Choosing N-representability conditions beyond P, Q and G: 9 electrons in 8 orbitals of the radical cation of ethanethiol with its C2–S bond stretched to 3.90 Å

C₂H₆S⁺, the radical cation of ethanethiol (SMILES CCS, with its heavy atoms numbered from the left), with its C2–S bond stretched from 1.79 to 3.90 Å. Its heavy atoms lie in the xy plane. Bond lengths in Å: C2–H7, C2–H8 1.10. We keep 9 electrons in 8 localized ROHF/cc-pVDZ orbitals of the doublet, and freeze the other 24. Filled in the mean field: 1 = p(S), 2 = s(S), 3 = σ(C2–H7), 4 = σ(C2–H8). Half filled: 5 = pz(S). Empty: 6 = p(C2), 7 = σ*(C2–H7), 8 = σ*(C2–H8).

H = Σ h_pq E_pq + ½ Σ (pq|rs)(E_pq E_rs − δ_qr E_ps), where E_pq = a_p†a_q + b_p†b_q, and a and b annihilate up and down electrons. Our bounds are for this finite model, defined by these rounded integrals, with h_pq = h_qp, (pq|rs) = (qp|rs) = (rs|pq) and all others zero. Repulsion integrals under 8 were replaced by their mean field. All energies are in millihartree.
h11 = −2756, h22 = −3239, h33 = −3221, h44 = −3221, h55 = −2750, h66 = −2835, h77 = −2289, h88 = −2289, h12 = −68, h13 = −3, h14 = −3, h16 = 11, h23 = −1, h24 = −1, h26 = −18, h34 = −164, h36 = −9, h37 = −209, h38 = −49, h46 = −9, h47 = −49, h48 = −209, h67 = 26, h68 = 26
(11|11) = 453, (11|22) = 455, (11|33) = 139, (11|44) = 139, (11|55) = 414, (11|66) = 161, (11|77) = 135, (11|88) = 135, (22|22) = 559, (22|33) = 133, (22|44) = 133, (22|55) = 469, (22|66) = 151, (22|77) = 129, (22|88) = 129, (33|33) = 717, (33|44) = 430, (33|55) = 128, (33|66) = 496, (33|77) = 640, (33|88) = 414, (44|44) = 717, (44|55) = 128, (44|66) = 496, (44|77) = 414, (44|88) = 640, (55|55) = 480, (55|66) = 145, (55|77) = 124, (55|88) = 124, (66|66) = 596, (66|77) = 465, (66|88) = 465, (77|77) = 634, (77|88) = 397, (88|88) = 634
(12|12) = 89, (15|15) = 26, (16|16) = 11, (25|25) = 92, (34|34) = 18, (36|36) = 42, (37|37) = 154, (38|38) = 19, (46|46) = 42, (47|47) = 19, (48|48) = 154, (67|67) = 27, (68|68) = 27, (78|78) = 17
(11|16) = 40, (11|36) = −9, (11|37) = 9, (11|46) = −9, (11|48) = 9, (22|16) = 42, (22|26) = 11, (22|36) = −8, (22|46) = −8, (33|12) = 17, (33|16) = −40, (33|34) = 20, (33|36) = 16, (33|37) = 17, (33|46) = 13, (33|47) = 28, (33|48) = 94, (33|68) = 19, (44|12) = 17, (44|16) = −40, (44|34) = 20, (44|36) = 13, (44|37) = 94, (44|38) = 28, (44|46) = 16, (44|48) = 17, (44|67) = 19, (55|16) = 37, (55|26) = 8, (66|12) = 21, (66|16) = −49, (66|34) = 14, (66|36) = −8, (66|37) = 117, (66|46) = −8, (66|48) = 117, (66|78) = −10, (77|12) = 16, (77|16) = −37, (77|34) = 12, (77|36) = 13, (77|37) = −22, (77|46) = 9, (77|47) = 22, (77|48) = 90, (77|68) = 14, (88|12) = 16, (88|16) = −37, (88|34) = 12, (88|36) = 9, (88|37) = 90, (88|38) = 22, (88|46) = 13, (88|48) = −22, (88|67) = 14
(12|26) = 12, (16|37) = −11, (16|48) = −11, (34|37) = 8, (34|38) = 15, (34|47) = 15, (34|48) = 8, (34|78) = 13, (36|37) = −12, (36|46) = 20, (36|67) = 28, (36|68) = 12, (37|48) = 43, (38|47) = 13, (38|78) = 15, (46|48) = −12, (46|67) = 12, (46|68) = 28, (47|78) = 15

How cheaply can we bound the energy E of the lowest doublet to within 1.5? The variational 2-RDM (two-electron reduced density matrix) lower bound, or bootstrap, is a semidefinite program. Its unknowns are the one- and two-body moments (expectation values), and it minimizes ⟨H⟩ under conditions that the true state meets. The moments that it finds, the minimizer, need not be those of any state. They can be taken real, and averaged over spin rotations and the changes of orbitals' signs that leave H unchanged. For an open shell, averaging over rotations makes the program smaller but the bound weaker. We start with the sum rules ⟨N⟩ = 9, ⟨E_pq N⟩ = 9⟨E_pq⟩ and ⟨S²⟩ = ¾, and with ⟨O†O⟩ ≥ 0 for every O that removes two electrons (the P condition), adds two (Q) or moves one (G). At each step we try further conditions, going on to larger ones, up to a limit, if none gains much. We shortlist them by their results, and from that list keep the cheapest that meets the target, or else the cheapest that gains at least half as much as the best.

For orbital 1, say, α1 = a1†a1, β1 = b1†b1, α1′ = 1 − α1, n1 = E11, m1 = 2 − n1, q1 = n1 − 1, S1 is its spin, and z1, s1 and d1 project on zero, single and double occupation. A configuration lists the number of electrons in each orbital. The upper bound comes from a truncated configuration-interaction (CI) trial state, here CISD (up to two electrons moved from 22221000), at −17551.94. Its main configurations, with their weights rounded down, are 22221000 97.6%, 22021020 0.79%, 22201002 0.79%, 22111011 0.12%, 22201200 0.11%, 22021200 0.11%. We build several such states with the help of full CI, which is affordable here, and pick one with a small error. Full CI also guides the search, by showing how much is left to gain. Numbers are computed in floating point unless they are called proved. Proved bounds are rounded outwards. Unproved energies and gains can be off by 1 in their last digit, as we round them so that they add up. Working uses the printed numbers, an expectation value given without working uses the unrounded moments, and a 0 may be a small number rounded.

Step 1. P, Q and G give −17565.24, which leaves a gap of 13.30. We show a few of the moments, rounded, in units of 10⁻³. We mostly pick ones that differ a lot from the trial state's, or that a test below depends on.
moment | meaning | trial state | minimizer
m1 | holes in p(S) | 2 | 290
z1 | p(S) empty | 0 | 6
m1m4 | holes in p(S) times holes in σ(C2–H8) | 0 | 65
m1q5 | holes in p(S) times excess electrons in pz(S) | 0 | 182
m4n6 | holes in σ(C2–H8) times electrons in p(C2) | 7 | 67
S1·S6 | spin correlation of p(S) and p(C2) | −1 | −123
E61 | an electron from p(S) to p(C2) | −41 | −75
Against the trial state, the minimizer changes the terms of H that move no electrons by +30.2. Among the others, it saves most on moving an electron from p(S) to p(C2) (−11.1), then a pair from σ(C2–H7) to σ*(C2–H7) (−4.3), then a pair from σ(C2–H8) to σ*(C2–H8) (−4.3).

To find the numbered tests, we scan thousands of simple inequalities at the minimizer, and pick a few that it breaks, favouring short ones with a large estimated gain.

(1) X = m1 − q5, or 3 less the electrons in p(S) and pz(S), takes integer values, so X² ≥ X.
⟨X⟩ = ⟨m1 − q5⟩ = 290 − 120 = 170
⟨X²⟩ = ⟨1 + m1 + 2 z1 − s5 − 2 m1q5⟩ = 1000 + 290 + 2(6) − 872 − 2(182) = 66
⟨½X(X − 1)⟩ = ½(66) − ½(170) = −52, which is impossible. The trial state gives 0.2.

Erdahl's T1 condition is ⟨O†O + OO†⟩ ≥ 0 for any sum O of products of three annihilators. The three-body terms cancel.
(2) This tests the spins and occupations of σ(C2–H8), p(C2) and σ*(C2–H8) with the T1 operators u = a4a6b8 and v = b4a6a8, writing (u,v) for ⟨u†v + vu†⟩.
(u,u) = ⟨α4α6β8 + α4′α6′β8′⟩ = ⟨α4′ − α4′α6 − α4′β8 + α6β8⟩ = 20 − 17 − 12 + 3 = −6, which is already impossible
(v,v) = ⟨β4α6α8 + β4′α6′α8′⟩ = ⟨β4′ − β4′α6 − β4′α8 + α6α8⟩ = 20 − 17 − 12 + 1 = −8, which is already impossible
(u,v) = ⟨−a4†b8†b4a8⟩ = −1
For O = u + v, (O,O) = −6 + (−8) + 2(−1) = −16, which is impossible. The trial state gives 0.7.

(3) An orbital that is empty or doubly occupied acts as a spin ½ (Anderson's pseudospin), which adding a pair flips. W = ¼[(n1 − 1)(n4 − 1) + (E14² + E41²)] is a product of the pseudospins of p(S) and σ(C2–H8). It is ¼ or −¾ if neither is singly occupied, and otherwise 0. So W ≤ ¼(1 − s1).
⟨¼(1 − s1) − W⟩ = ⟨¼ m4 + ½ z1 − ¼ m1m4 − ½ E41²⟩ = ¼(39) + ½(6) − ¼(65) − ½(6) = −6.5, which is impossible. The trial state gives 5. Mixing in 6.5/11.5 ≈ 57% of the trial state would repair it, so alone it can close at most that much of the gap.

T2 is like T1, but for products of a creator followed by two annihilators. Braces limit O to some orbitals. Three sets in braces give the orbitals for each of O's three factors. Doublet or quartet limits O to that spin. We can ask that a few orbitals have a positive reduced density matrix, with only the electron numbers and spins that the other orbitals can complete. Its higher moments are new unknowns, shared with any other condition on those orbitals. Occupation probabilities are only the diagonal of a density matrix: each pattern of up and down electrons on the orbitals gets a nonnegative probability.
A condition's cost is its number of Lagrange multipliers: one for an equation or inequality, and r(r + 1)/2 for each spin block with r rows, which makes 6304 for P, Q and G. Its least eigenvalue is that of its matrix at the current minimizer, in the moments' units, with a row for each distinct product of operators. Its gain is the rise in the bound when we add it and solve again. A density matrix has a row for each allowed state. Higher moments are chosen to make the least eigenvalue as large as possible, even where kept conditions share them.
To search for good orbitals for a type of condition, we estimate the gains of many choices, solve with up to three of the most promising, and list the best. Other candidates may just take the orbitals of a numbered test. In all we solve with 16 conditions, and list 11.
condition | cost | least eigenvalue | gain
(3) alone | 1 | – | 0.10
(1) alone | 1 | – | 7.65
(1) for every choice of orbitals | 28 | – | 7.65
occupation probabilities of {1,3,6} | 36 | −0.42 | 0.08
T1 on {4,6,8} | 37 | −9.4 | 3.52
(3) for every choice of orbitals | 56 | – | 0.15
density matrix of {4,6,8} | 105 | −0.71 | 4.00
T2 on {1,6}†{3,8}{4,7} | 172 | −6.7 | 0.66
quartet T2 on {3,4,7,8} | 300 | −2.7 | 0.88
T1 on {6,7,8}{3,4,7,8}{3,6,7,8} | 685 | −10 | 8.19
density matrix of {3,4,6,8} | 944 | −0.23 | 6.24
We keep (1) alone, and the gap falls to 5.65.

Step 2. The unit is now 10⁻⁴.
moment | meaning | trial state | minimizer
d6 | p(C2) doubly occupied | 29 | 101
m1 | holes in p(S) | 19 | 661
S1·S6 | spin correlation of p(S) and p(C2) | −12 | −243
E61 | an electron from p(S) to p(C2) | −415 | −995
E73² | a pair from σ(C2–H7) to σ*(C2–H7) | −1764 | −1920

(4) The spin of p(S) can couple to p(C2) only while that holds one electron, and S1·S6 is −¾ in a singlet and ¼ in a triplet. So S1·S6 ≥ −¾ s6.
⟨¾ s6 + S1·S6⟩ = ¾(227) + (−243) ≈ −73, which is impossible. The trial state gives 8.4.

(5) Let T = S1 + S2 + S6, the spin of p(S), s(S) and p(C2), and X = s1 − s2 − s6. If just 1 is singly occupied, X = 1 and a spin is left over, so T² ≥ ¾. Otherwise X ≤ 0. So T² ≥ ¾X.
⟨T² − ¾X⟩ = ⟨(3/2) s2 + (3/2) s6 + 2 S1·S2 + 2 S1·S6 + 2 S2·S6⟩ = (3/2)(9) + (3/2)(227) + 2(0) + 2(−243) + 2(−2) = −136, which is impossible. The trial state gives 16.9.

We solve with 15 conditions, and list 10.
condition | cost | least eigenvalue | gain
(5) alone | 1 | – | 0.16
density matrix of {1,6} | 15 | −13 | 0.30
occupation probabilities of {3,4,7} | 36 | 0.15 | 0.00
(4) for every choice of orbitals | 56 | – | 0.24
density matrix of {3,4,7} | 105 | −1.7 | 0.49
(5) for every choice of orbitals | 168 | – | 0.17
T2 on {3,4}†{3,4}{7,8} | 172 | −24 | 0.70
T1 on {1,6}{3,4}{7,8} | 172 | −49 | 1.19
quartet T2 on {3,4,7,8} | 300 | −24 | 1.12
T1 on {6,7,8}{3,4,7,8}{3,6,7,8} | 685 | −36 | 1.85
The last addition has raised the gain of quartet T2 on {3,4,7,8} from 0.88 to 1.12. We keep T1 on {1,6}{3,4}{7,8}, and the gap falls to 4.46.

Step 3. The unit is now 10⁻⁵.
moment | meaning | trial state | minimizer
m1 | holes in p(S) | 194 | 2737
n6 | electrons in p(C2) | 843 | 2769
m3n7 | holes in σ(C2–H7) times electrons in σ*(C2–H7) | 3470 | 4208
m4n8 | holes in σ(C2–H8) times electrons in σ*(C2–H8) | 3470 | 4208
E61 | an electron from p(S) to p(C2) | −4149 | −10860

(6) X = α3′ + α4′ − α7 − α8 takes integer values, so X(X − 1) ≥ 0.
⟨½X(X − 1)⟩ = ⟨α7 + α8 + α3′α4′ − α3′α7 − α3′α8 − α4′α7 − α4′α8 + α7α8⟩ = 1097 + 1097 + 227 − 1084 − 189 − 189 − 1084 + 72 = −53, which is impossible. The trial state gives 1.8.

We solve with 10 conditions, and list 6.
condition | cost | least eigenvalue | gain
(6) alone | 1 | – | 0.07
T2 on {3,4,7}†{3}{4,7,8} | 216 | −178 | 0.34
quartet T2 on {3,4,7,8} | 300 | −207 | 0.72
T1 on {6,7,8}{3,4,7,8}{3,6,7,8} | 685 | −244 | 0.95
T1 on {3,4,6,7,8} | 875 | −255 | 1.55
density matrix of {3,4,7,8} | 944 | −5.7 | 1.49
We keep T1 on {6,7,8}{3,4,7,8}{3,6,7,8}, and the gap falls to 3.51.

Step 4. The unit is now 10⁻⁴.
moment | meaning | trial state | minimizer
m1 | holes in p(S) | 19 | 323
s5 | pz(S) singly occupied | 10000 | 9823
S1·S5 | spin correlation of p(S) and pz(S) | 1 | 28
S1·S6 | spin correlation of p(S) and p(C2) | −12 | −121
E61 | an electron from p(S) to p(C2) | −415 | −1111
Against the trial state, the minimizer changes the terms of H that move no electrons by +9.8. Among the others, it saves most on moving an electron from p(S) to p(C2) (−2.5), then a pair from σ(C2–H8) to σ*(C2–H8) (−1.5), then a pair from σ(C2–H7) to σ*(C2–H7) (−1.5).

(7) While pz(S) holds one electron, the other orbitals have spin 0 or 1, to make ½ in all. Then S5·S = ½(S² + S5² − (S − S5)²) is ¾ or −¼. So S5·S ≤ ¾ s5.
⟨S5·S⟩ = ⟨¾ s5 + S1·S5 + S2·S5 + S3·S5 + S4·S5 + S5·S6 + S5·S7 + S5·S8⟩ = ¾(9823) + 28 + 0 + 25 + 23 + (−34) + (−20) + 17 ≈ 7406
⟨¾ s5 − S5·S⟩ = ¾(9823) − 7406 ≈ −39, which is impossible. The trial state gives 0.2.

(8) W = 3 S1·S6 + S5·S6 vanishes unless p(C2) has an unpaired electron. If only orbital 1 has one too, W ≥ −9/4, and if only 5 has, W ≥ −¾. If both have, W is 1 in the quartet and −1 ± ½√7 in the doublets. So, rounding down, W ≥ −(19/8) s6.
⟨(19/8) s6 + 3 S1·S6 + S5·S6⟩ = (19/8)(134) + 3(−121) + (−34) ≈ −79, which is impossible. The trial state gives 27.3.

We solve with 12 conditions, and list 8.
condition | cost | least eigenvalue | gain
(7) for every choice of orbitals | 8 | – | 0.07
density matrix of {1,5,6} | 105 | −1.6 | 0.91
quartet T2 on {3,4,7,8} | 300 | −16 | 0.51
(8) for every choice of orbitals | 336 | – | 0.05
density matrices of all pairs | 420 | −7.0 | 0.24
T1 on {4,8}{3,4,6,7}{3,6,7,8} | 573 | −16 | 0.49
T2 on {3,4,7,8}†{3,4}{7,8} | 664 | −18 | 0.43
density matrix of {3,4,6,8} | 944 | −0.60 | 1.19
We keep the density matrix of {1,5,6}, and the gap falls to 2.60.

Step 5. The unit is now 10⁻⁵.
moment | meaning | trial state | minimizer
d7 | σ*(C2–H7) doubly occupied | 811 | 906
m1 | holes in p(S) | 194 | 1056
S4·S7 | spin correlation of σ(C2–H8) and σ*(C2–H7) | 31 | 85
S5·S8 | spin correlation of pz(S) and σ*(C2–H8) | 0 | −531
E73² | a pair from σ(C2–H7) to σ*(C2–H7) | −17637 | −18596

(9) The spin of σ(C2–H8) can couple to σ*(C2–H7) only while that holds one electron. So S4·S7 ≤ ¼ s7.
⟨¼ s7 − S4·S7⟩ = ¼(232) − 85 = −27, which is impossible. The trial state gives 23.6. So alone it can close at most 27/50.6 ≈ 53% of the gap.

We solve with 11 conditions, and list 8.
condition | cost | least eigenvalue | gain
(9) alone | 1 | – | 0.01
(9) for every choice of orbitals | 56 | – | 0.01
density matrix of {3,4,7} | 105 | −8.0 | 0.31
quartet T2 on {3,4,7,8} | 300 | −127 | 0.53
density matrices of all pairs | 420 | −165 | 0.14
T1 on {3,6,8}{3,4,6,7}{3,4,7,8} | 796 | −123 | 0.47
T2 on {3,4,8}†{3,4}{6,7,8} | 837 | −181 | 0.54
density matrix of {3,4,6,8} | 944 | −5.4 | 1.10
We keep the density matrix of {3,4,6,8}, and the gap falls to 1.50.

T2′ extends T2 by letting each of its two squares add its own single annihilators, on any of the same orbitals, to O.
These five additions cost 1907, and meet the target, to these digits. Leaving out each addition in turn would lose 0.00, 0.00, 1.02, 0.82 and 1.10. For comparison, P, Q and G would leave 2.65 with all of T1 at a cost of 15792, or 3.89 with all of T2′ at a cost of 164856.

For the member of the multiplet with Sz = S, which S₊ annihilates, instead of the average over rotations, P, Q and G alone would cost 18200 and leave an energy gap of 8.72.

For the conditions that we kept, the Lagrange multipliers write H as a constant plus terms with nonnegative expectation values (a sum-of-squares certificate, too long to print). Rounding them and the trial state, checking in exact arithmetic and rounding the result outwards proves −17553.45 ≤ E ≤ −17551.94. Strictly, that window is slightly wider than the target.
Evaluating the certificate in the trial state shows where the remaining gap is, rounded so as to add up: 0.16 in P, 0.07 in Q, 0.62 in G, 0.26 in T1 on {6,7,8}{3,4,7,8}{3,6,7,8}, 0.11 in the density matrix of {1,5,6} and 0.28 in the density matrix of {3,4,6,8}. The other conditions have under 0.01 each. Full CI gives −17552.49, so 0.55 of the gap is the trial state's own error.